Building the Kantorovich potential of five dipoles on 13 sites of a square lattice

A finite lattice model has five dipoles, at most one per site. The sites are A (3,0), B (3,1), C (2,2), D (3,2), E (2,3), F (3,3), G (2,4), H (3,4), J (1,5), K (2,5), L (0,6), M (1,6), P (2,6):

        A
        B
      C D
      E F
      G H
    J K
  L M P

The dipolar pair energy 200/r³ is rounded to w = 200, 71, 25, 18, 9, 7, 6, 4, 3, 3, 3, 2, 2, 2, 1, 1, 1, 1, 1 at squared distances r² = 1, 2, 4, 5, 8, 9, 10, 13, 16, 17, 18, 20, 25, 26, 29, 34, 37, 40, 45. The mean occupations are ρ = A 0.7, B 0.6, C 0.5, D 0.5, E 0.4, F 0.4, G 0.3, H 0.3, J 0.3, K 0.3, L 0.3, M 0.2, P 0.2. A plan is a mixture of configurations (lists of occupied sites) with these means, and V is the least mean repulsion of any plan. No quantum state with these occupations has less.

The pair energies are
    B  C   D   E   F   G   H  J   K  L   M   P
A 200 18  25   6   7   3   3  1   2  1   1   1
B     71 200  18  25   6   7  2   3  1   1   2
C        200 200  71  25  18  6   7  2   3   3
D             71 200  18  25  4   6  2   2   3
E                200 200  71 18  25  4   6   7
F                     71 200  9  18  3   4   6
G                        200 71 200  9  18  25
H                            18  71  4   9  18
J                               200 71 200  71
K                                   18  71 200
L                                      200  25
M                                          200

Given any potential u on the sites, call a configuration's repulsion minus its sum of u its net energy. If c is the lowest of the 1287 net energies, averaging gives V ≥ c + Σ u_i ρ_i. Start from the Hartree potential Σ_{j≠i} w_ij ρ_j, rounded: u = A 150, B 299, C 282, D 363, E 329, F 328, G 288, H 230, J 180, K 228, L 82, M 197, P 152. The lowest is BCFGM, with c = 295 − 299 − 282 − 328 − 288 − 197 = −1099, so V ≥ −1099 + 1241.9 = 142.9.

If every lowest configuration has at most k dipoles in a set S, but ρ(S) > k, raising u on S by δ gains δ(ρ(S) − k), until a fuller configuration ties. Each step scans many sets for an S with a large gain. It lists the configurations that are lowest, then one that ties with them soonest and its present net energy.
1. S = ABJL has ρ = 1.9 but gets 1 from BCFGM. BCFGJ has 2 there, at 357 − 299 − 282 − 328 − 288 − 180 = −1020, so δ = 79. Now u = (229, 378, 282, 363, 329, 328, 288, 230, 259, 228, 161, 197, 152), c = −1178, V ≥ 214.
2. S = ABCDP has ρ = 2.5 but gets 2 from BCFGJ, BCFGM. BCFJP has 3 there, at 266 − 378 − 282 − 328 − 259 − 152 = −1133, so δ = 45. Now u = (274, 423, 327, 408, 329, 328, 288, 230, 259, 228, 161, 197, 197), c = −1268, V ≥ 236.5.
3. S = AB has ρ = 1.3 but gets 1 from BCFGJ, BCFGM, BCFJP. ABCFJ has 2 there, at 410 − 274 − 423 − 327 − 328 − 259 = −1201, so δ = 67. Now u = (341, 490, 327, 408, 329, 328, 288, 230, 259, 228, 161, 197, 197), c = −1335, V ≥ 256.6.
4. S = ABHKLMP has ρ = 2.6 but gets at most 2 from ABCFJ, BCFGJ, BCFGM, BCFJP. BCFKL has 3 there, at 219 − 490 − 327 − 328 − 228 − 161 = −1315, so δ = 20. Now u = (361, 510, 327, 408, 329, 328, 288, 250, 259, 248, 181, 217, 217), c = −1375, V ≥ 268.6.
5. S = ACDGHKP has ρ = 2.8 but gets 2 from ABCFJ, BCFGM, BCFJP, BCFKL. ADEJP has 3 there, at 207 − 361 − 408 − 329 − 259 − 217 = −1367, so δ = 8. Now u = (369, 510, 335, 416, 329, 328, 296, 258, 259, 256, 181, 217, 225), c = −1391, V ≥ 275.
6. S = BD has ρ = 1.1 but gets 1 from ABCFJ, ADEJP, ADEKL, BCFGM, BCFJP, BCFKL. BDEKL has 2 there, at 348 − 510 − 416 − 329 − 256 − 181 = −1344, so δ = 47. Now u = (369, 557, 335, 463, 329, 328, 296, 258, 259, 256, 181, 217, 225), c = −1438, V ≥ 279.7.
7. S = ACDFHLMP has ρ = 3.1 but gets at most 3 from ABCFJ, ADEJP, ADEKL, BCFGM, BCFJP, BCFKL, BDEKL. ADELP has 4 there, at 145 − 369 − 463 − 329 − 181 − 225 = −1422, so δ = 16. Now u = (385, 557, 351, 479, 329, 344, 296, 274, 259, 256, 197, 233, 241), c = −1486, V ≥ 281.3.
8. S = ABHKMP has ρ = 2.3 but gets 2 from ABCFJ, ADEJP, ADEKL, ADELP, ADGLP, BCFGM, BCFJP, BCFKL. ABCHJ has 3 there, at 344 − 385 − 557 − 351 − 274 − 259 = −1482, so δ = 4. Now u = (389, 561, 351, 479, 329, 344, 296, 278, 259, 260, 197, 237, 245), c = −1494, V ≥ 282.5.
9. S = BD has ρ = 1.1 but gets 1 from ABCFJ, ABCHJ, ADEJP, ADEKL, ADELP, ADGLP, BCFGM, BCFJP, BCFKL. ABDGM has 2 there, at 474 − 389 − 561 − 479 − 296 − 237 = −1488, so δ = 6. Now u = (389, 567, 351, 485, 329, 344, 296, 278, 259, 260, 197, 237, 245), c = −1500, V ≥ 283.1.
10. S = DFH has ρ = 1.2 but gets 1 from ABCFJ, ABCHJ, ABDGM, ADEJP, ADEKL, ADELP, ADGLP, BCFGM, BCFJP, BCFKL. ADEHM has 2 there, at 219 − 389 − 485 − 329 − 278 − 237 = −1499, so δ = 1. Now u = (389, 567, 351, 486, 329, 345, 296, 279, 259, 260, 197, 237, 245), c = −1501, V ≥ 283.3.
11. S = ABEFGHKP has ρ = 3.2 but gets 3 from ABCFJ, ABCHJ, ABDGM, ADEHM, ADEJP, ADEKL, ADELP, ADGLP, BCFGM, BCFJP, BCFKL. ABDGP has 4 there, at 483 − 389 − 567 − 486 − 296 − 245 = −1500, so δ = 1. Now u = (390, 568, 351, 486, 330, 346, 297, 280, 259, 261, 197, 237, 246), c = −1504, V ≥ 283.5.
12. S = DFGHJK has ρ = 2.1 but gets at most 2 from ABCFJ, ABCHJ, ABDGM, ABDGP, ADEHM, ADEJP, ADEKL, ADELP, ADGLP, BCFGM, BCFJP, BCFKL. ADEHJ has 3 there, at 242 − 390 − 486 − 330 − 280 − 259 = −1503, so δ = 1. Now u = (390, 568, 351, 487, 330, 347, 298, 281, 260, 262, 197, 237, 246), c = −1506, V ≥ 283.6.
13. S = ACEFGHKP has ρ = 3.1 but gets at most 3 from ABCFJ, ABCHJ, ABDGM, ABDGP, ADEHJ, ADEHM, ADEJP, ADEKL, ADGLP, BCFGM, BCFJP, BCFKL. BCFGP has 4 there, at 305 − 568 − 351 − 347 − 298 − 246 = −1505, so δ = 1. Now u = (391, 568, 352, 487, 331, 348, 299, 282, 260, 263, 197, 237, 247), c = −1509, V ≥ 283.7.

The lowest configurations can now be mixed into ρ, and such a plan attains the bound:
probability | configuration | repulsion | sum of u
0.2 | ADEKL | 25 + 6 + 2 + 1 + 71 + 6 + 2 + 25 + 4 + 18 = 160 | 1669
0.1 | ABCFJ | 200 + 18 + 7 + 1 + 71 + 25 + 2 + 71 + 6 + 9 = 410 | 1919
0.1 | ABCHJ | 200 + 18 + 3 + 1 + 71 + 7 + 2 + 18 + 6 + 18 = 344 | 1853
0.1 | ABDGP | 200 + 25 + 3 + 1 + 200 + 6 + 2 + 18 + 3 + 25 = 483 | 1992
0.1 | ADEHJ | 25 + 6 + 3 + 1 + 71 + 25 + 4 + 71 + 18 + 18 = 242 | 1751
0.1 | ADEHM | 25 + 6 + 3 + 1 + 71 + 25 + 2 + 71 + 6 + 9 = 219 | 1728
0.1 | BCFGM | 71 + 25 + 6 + 1 + 71 + 25 + 3 + 71 + 4 + 18 = 295 | 1804
0.1 | BCFGP | 71 + 25 + 6 + 2 + 71 + 25 + 3 + 71 + 6 + 25 = 305 | 1814
0.1 | BCFKL | 71 + 25 + 3 + 1 + 71 + 7 + 2 + 18 + 3 + 18 = 219 | 1728
Hence V = 0.2·160 + 0.1·410 + 0.1·344 + 0.1·483 + 0.1·242 + 0.1·219 + 0.1·295 + 0.1·305 + 0.1·219 = 283.7, which is 337.14 below the mean field, Σ_{i<j} w_ij ρ_i ρ_j = 620.84. Relative to that 337.14, the gap was 42% initially, 8.0% after step 3, 0.71% after step 7, 0.12% after step 10 and 0.030% after step 12.

Since c doesn't depend on ρ, the same u is a tangent bound for every other density:
charge moved | tangent bound | exact | an optimal plan
0.1 from L to A | 283.7 + 0.1·194 = 303.1 | 304 | 0.2 ADEKL + 0.1 ABCFJ + 0.1 ABCFK + 0.1 ABCHJ + 0.1 ABDGP + 0.1 ADEHJ + 0.1 ADEHM + 0.1 BCFGM + 0.1 BCFGP
0.2 from G to F | 283.7 + 0.2·49 = 293.5 | 304.3 | 0.3 ABCFJ + 0.2 ADEHM + 0.2 BCFKL + 0.1 ADEHP + 0.1 ADFGP + 0.1 BDEKL
0.2 from K to C | 283.7 + 0.2·89 = 301.5 | 333.8 | 0.3 ABCFJ + 0.2 ACDGP + 0.2 ADEHM + 0.1 BCEHL + 0.1 BCFGL + 0.1 BDEKL
0.3 from G to K | 283.7 − 0.3·36 = 272.9 | 277.5 | 0.3 ADEKL + 0.2 BCFKM + 0.1 ABCFK + 0.1 ABCHJ + 0.1 ABDHJ + 0.1 ADEHP + 0.1 BCFJP